Density-matrix conditions for a 10-site piece of the triangular lattice in the Hubbard model

The sites, with one orbital each, lie on a triangular grid:

 1   2       3
   4   5   6   7
         8   9  10

The 16 nearest-neighbour bonds are 1–2, 4–5–6–7, 8–9–10, 1–4, 2–4, 2–5, 3–6, 3–7, 5–8, 6–8, 6–9, 7–9 and 7–10. The Hamiltonian is H = −t Σ hᵢⱼ + U Σ nᵢ↑nᵢ↓, where hᵢⱼ = Σσ (c†ᵢσ cⱼσ + h.c.) hops along a bond. Here t = 1 and U = 6, so energies are in units of t.

We bound E₀, the lowest energy of this finite lattice model with nine electrons and any spin, by minimizing ⟨H⟩ under conditions that every two-electron density matrix obeys. The dual solutions are verified in interval arithmetic.

Bounds are rounded outwards (lower ones down, upper ones up). Gaps, gains and their percentages come from the printed numbers.

The one-electron levels are −3.535, −2.514, −1.046, −0.618, 0.358, 1, 1.218, 1.386, 1.618 and 2.133, so nine free electrons leave an open shell, with one in the orbital at 0.358. The best determinant found gives E₀ ≤ −6.021 and a Lanczos vector of spin 1/2 over 52,920 determinants gives E₀ ≤ −7.554, a correlation energy of 1.533.

Averaged over spin rotations and the symmetry (2↔4), the one- and two-electron density matrices have 1883 distinct entries, which fix ⟨H⟩ and are tied by ⟨Σnᵢ⟩ = 9 and ⟨c†c(Σnᵢ − 9)⟩ = 0. Condition D asks for ⟨A†A⟩ ≥ 0 for every combination A of products cc, which gives blocks of 55 singlet and 45 triplet pairs. Alone, it lets all 36 electron pairs take the ground state of two electrons with the one-body terms divided by 8. That energy is at least −0.7842 for a singlet and −0.7563 for a triplet, so E₀ ≥ 36×(−0.7842) = −28.2312. This puts 7.60 electrons in one orbital.

Q does the same for c†c†, and G for c†c less a constant, with 100 charge and 100 spin operators. T1 and T2 ask for ⟨A†A + AA†⟩ ≥ 0 with A made of ccc or of c†cc, in which three-electron terms cancel. Here their terms lie on at most two sites or on one of the 26 connected triples. Symmetry splits the blocks further.

conditions | largest block | seconds | E₀ ≥ | gap/correlation energy
DQ | 46 | 2.5 | −11.454 | 254%
DG | 82 | 3.8 | −8.946 | 91%
DQG | 82 | 4.6 | −8.831 | 83%
DQG + T1 | 117 | 6.7 | −8.446 | 58%
DQG + T2 terms within a bond | 90 | 4.9 | −8.758 | 79%
DQG + T2 terms on any two sites | 228 | 6.6 | −8.465 | 59%
DQG + T1 + T2 | 360 | 21 | −8.112 | 36%

The optima found violate the missing conditions by these lowest eigenvalues, for A with a unit vector of coefficients over distinct products of spin orbitals.

optimum | Q (singlet, triplet) | G (charge, spin) | T1 (spin ½, 3/2) | T2 (spin ½, 3/2)
D | −3.3, −3.3 | −9.0, −27 | −3.0, −2.7 | −17, −17
DQ | imposed | −0.53, −0.66 | −0.14, −0.074 | −0.65, −0.64
DG | −0.071, −0.0072 | imposed | −0.072, −0.034 | −0.10, −0.062
DQG | imposed | imposed | −0.063, −0.035 | −0.093, −0.067
DQG + T1 | imposed | imposed | imposed | −0.041, −0.050

A most violated T2 operator at the DQG optimum has 1%, 66% and 33% of its weight on one, two and three sites. Of the 0.719 that T1 and T2 gain together, T1 alone brings 54% and T2 within bonds 10%. Taking one block out of DQG lowers its unrounded bound by 0.465 for G's spin block, 0.452 for D's singlets, 0.137 for G's charge block, 0.113 for Q's singlets and 0.006 for D's triplets, and by under 0.001 for Q's triplets. Some of the uncertified optimal moments compare with the symmetry-averaged trial state's as follows.

moment | DQ | DQG | all five | trial state
⟨n₁⟩ | 0.915 | 0.928 | 0.953 | 1.002
⟨n₂⟩ | 0.868 | 0.869 | 0.881 | 0.862
⟨n₃⟩ | 0.937 | 0.940 | 0.939 | 0.940
⟨n₅⟩ | 0.892 | 0.893 | 0.881 | 0.839
⟨n₆⟩ | 0.885 | 0.868 | 0.850 | 0.836
⟨n₁↑n₁↓⟩ | 0.012 | 0.026 | 0.034 | 0.039
⟨n₂↑n₂↓⟩ | 0.009 | 0.031 | 0.042 | 0.045
⟨n₃↑n₃↓⟩ | 0.029 | 0.045 | 0.050 | 0.064
⟨n₅↑n₅↓⟩ | 0.018 | 0.044 | 0.058 | 0.068
⟨n₆↑n₆↓⟩ | 0.020 | 0.045 | 0.060 | 0.075
⟨h₁₂⟩ | 0.815 | 0.700 | 0.620 | 0.400
⟨h₂₄⟩ | 1.011 | 0.819 | 0.799 | 1.164
⟨h₂₅⟩ | 0.600 | 0.639 | 0.660 | 0.616
⟨h₃₆⟩ | 1.003 | 0.792 | 0.788 | 0.804
⟨h₃₇⟩ | 1.032 | 0.840 | 0.864 | 1.009
⟨S₁·S₂⟩ | −0.520 | −0.245 | −0.198 | −0.033
⟨S₂·S₄⟩ | −0.691 | −0.211 | −0.216 | −0.482
⟨S₂·S₅⟩ | −0.204 | −0.143 | −0.172 | −0.061
⟨S₃·S₆⟩ | −0.596 | −0.231 | −0.219 | −0.190
natural occupation 4 | 1.807 | 1.509 | 1.480 | 1.595
natural occupation 5 | 0.653 | 0.829 | 0.831 | 0.974
natural occupation 6 | 0.362 | 0.459 | 0.482 | 0.338

As U varies, the first three rungs give these lower bounds.

U | best determinant | trial spin | E₀ ≤ | DQ | DG | DQG | last gap/correlation energy
−4 | −24.052 | 1/2 | −25.284 | −145.110 | −26.695 | −26.521 | 100%
1 | −13.064 | 1/2 | −13.181 | −13.655 | −13.264 | −13.249 | 58%
2 | −11.100 | 1/2 | −11.560 | −12.837 | −11.852 | −11.808 | 54%
4 | −7.625 | 1/2 | −9.102 | −11.937 | −9.979 | −9.886 | 53%
8 | −5.043 | 1/2 | −6.596 | −11.152 | −8.354 | −8.217 | 104%
16 | −3.397 | 1/2 | −4.943 | −10.586 | −7.464 | −7.194 | 146%